Young-diagram inequalities for an SU(3) strip with four sites and one triangle per cell

For each n ∈ ℤ, the sites aₙ, bₙ, cₙ and dₙ have three states (colours), P swaps two sites, and

H = Σₙ [P(aₙ, bₙ) + P(bₙ, cₙ) + P(aₙ, cₙ) + 2 [P(cₙ, dₙ) + P(dₙ, aₙ₊₁)]].

Bound the ground-state energy per cell, e, in exact rationals.

Bounds and percentage ranges are rounded outwards (lower ends down, upper ends up), but values after ≈ are rounded to the nearest. The gap and percentages come from the printed bounds.

Averaged over n, let x = ⟨P(aₙ, bₙ) + P(bₙ, cₙ)⟩/2, y = ⟨P(aₙ, cₙ)⟩ and z = ⟨P(cₙ, dₙ) + P(dₙ, aₙ₊₁)⟩/2, so that e = 2x + y + 4z. A block here is two groups of sites, with one coupling inside each and one between them. The sum P(A) of all swaps in a group equals Σ(column − row) over the boxes of its Young diagram, which has at most three rows and is written by row lengths. The swaps across are P(A; B) = P(A ∪ B) − P(A) − P(B), and α⊗β → γ gives the diagrams of A, B and A ∪ B. A block's lowest level, averaged over its images under the lattice's symmetries, is a linear inequality on the means, and a linear program combines these.

Single bonds give x ≥ −1, y ≥ −1 and z ≥ −1, so e ≥ −2 − 1 − 4 = −7. Such blocks of three gain nothing in x, y and z alone.

Blocks of up to four sites:
- 2P(a₁, c₁; b₁) − P(a₁, c₁) is least for [11]⊗[1] → [111], at 2(−3 + 1) − (−1) = −3, tied with [2]⊗[1] → [21], so 4x − y ≥ −3.
- P(a₁, b₁, d₁; c₁) is least for [21]⊗[1] → [211], at −2 − 0 = −2, so x + y + z ≥ −2 (the last optimum had −3).
Then e = (1/5)(4x − y) + (6/5)(x + y + z) + (14/5)z ≥ −3/5 − 12/5 − 14/5 = −29/5 = −5.8. An optimal point is x = −4/5, y = −1/5, z = −1. Such blocks of five or six gain nothing in x, y and z alone.

Bring in the uncoupled p = ⟨P(cₙ, aₙ₊₁)⟩, which must cancel in the end:
- P(a₁, b₁, d₁, a₂; c₁) is least for [22]⊗[1] → [221], at −2 − 0 = −2, tied with [31]⊗[1] → [311], so x + y + z + p ≥ −2.
- 2P(c₁, a₂; d₁) − P(c₁, a₂) is least for [11]⊗[1] → [111], at 2(−3 + 1) − (−1) = −3, tied with [2]⊗[1] → [21], so 4z − p ≥ −3.
Then e = (1/5)(4x − y) + (1/2)(x + y + z) + (7/10)(x + y + z + p) + (7/10)(4z − p) ≥ −3/5 − 1 − 7/5 − 21/10 = −51/10 = −5.1. An optimal point is x = −17/20, y = −2/5, z = −3/4, p = 0.

Bring in the uncoupled q = ⟨P(bₙ, dₙ) + P(dₙ, bₙ₊₁)⟩/2, which must cancel in the end:
- P(a₁, d₁; b₁, c₁) is least for [11]⊗[2] → [211], at −2 + 1 − 1 = −2, tied with [2]⊗[11] → [211] and [2]⊗[2] → [22], so x + y + z + q ≥ −2.
- 2P(b₁, d₁; c₁) − P(b₁, d₁) is least for [11]⊗[1] → [111], at 2(−3 + 1) − (−1) = −3, tied with [2]⊗[1] → [21], so 2x + 2z − q ≥ −3.
Then e = (1/2)(x + y + z + p) + (1/2)(x + y + z + q) + (1/2)(2x + 2z − q) + (1/2)(4z − p) ≥ −1 − 1 − 3/2 − 3/2 = −5. An optimal point is x = −3/4, y = −1/2, z = −3/4, p = 0, q = 0.

All two-group blocks of up to six among seven consecutive sites (ordered a₁, b₁, c₁, d₁, a₂, …), with 15 unknowns, stay at −5. The uncoupled p and q were picked with hindsight, by trying subsets of the means in this program's certificate.

From above, take products of antisymmetrized blocks. A swap is −1 inside one, and between blocks its mean is the chance of equal colours. Periods of 1, 2 and 3 cells were searched.
- Single sites, repeated every cell: give colour 1 to a₁, colour 2 to b₁, d₁ and colour 3 to c₁. Then x = 0, y = 0 and z = 0, so e ≤ 0.
- Pairs, repeated every cell: antisymmetrize a₁b₁ in colours {1, 2} and c₁d₁ in colours {1, 3}. Then x = (−1 + 1/4)/2 = −3/8, y = 1/4 and z = (−1 + 1/4)/2 = −3/8, so e ≤ −2.
- Up to three sites, repeated every three cells: antisymmetrize a₁b₁c₁ in a singlet, d₁a₂b₂ in a singlet, c₂d₂a₃ in a singlet and b₃c₃d₃ in a singlet. Then x = (−4×1 + 2×1/3)/6 = −5/9, y = (−1 + 2×1/3)/3 = −1/9 and z = (2×1/3 − 4×1)/6 = −5/9, so e ≤ −31/9 ≈ −3.4444.

Numerically, weighted clusters of 9 sites certify e ≥ −4.458 (0.6 s for the best cluster tried), and a matrix-product state of bond dimension 32 certifies e ≤ −4.270 (3 s). The gap between the rational bounds −5 and −31/9 is 1.56, about 24% of the best upper bound's depth below the infinite-temperature energy of 7/3. By the numerical bounds, the rational lower bound's own error is 34 to 47% of that gap.

The matrix-product state has x = −0.652, y = −0.122, z = −0.711, p = −0.067 and q = 0.136 (uncertified). Its excess over −5, which includes its own error, is the sum of each inequality's slack times its multiplier:

inequality | slack | multiplier | product
x + y + z + p ≥ −2 | 0.448 | 1/2 | 0.224
x + y + z + q ≥ −2 | 0.651 | 1/2 | 0.326
2x + 2z − q ≥ −3 | 0.138 | 1/2 | 0.069
4z − p ≥ −3 | 0.223 | 1/2 | 0.112

These products, from the rounded means, add up to 0.731.

With coupling J on the z bonds, e = 2x + y + 2Jz. Leaving out the uncoupled pairs, the inequalities above give:

J | optimal x, y, z | e ≥
0 to 3/5 | −1, −1, 0 | −3
3/5 to 4 | −4/5, −1/5, −1 | −9/5 − 2J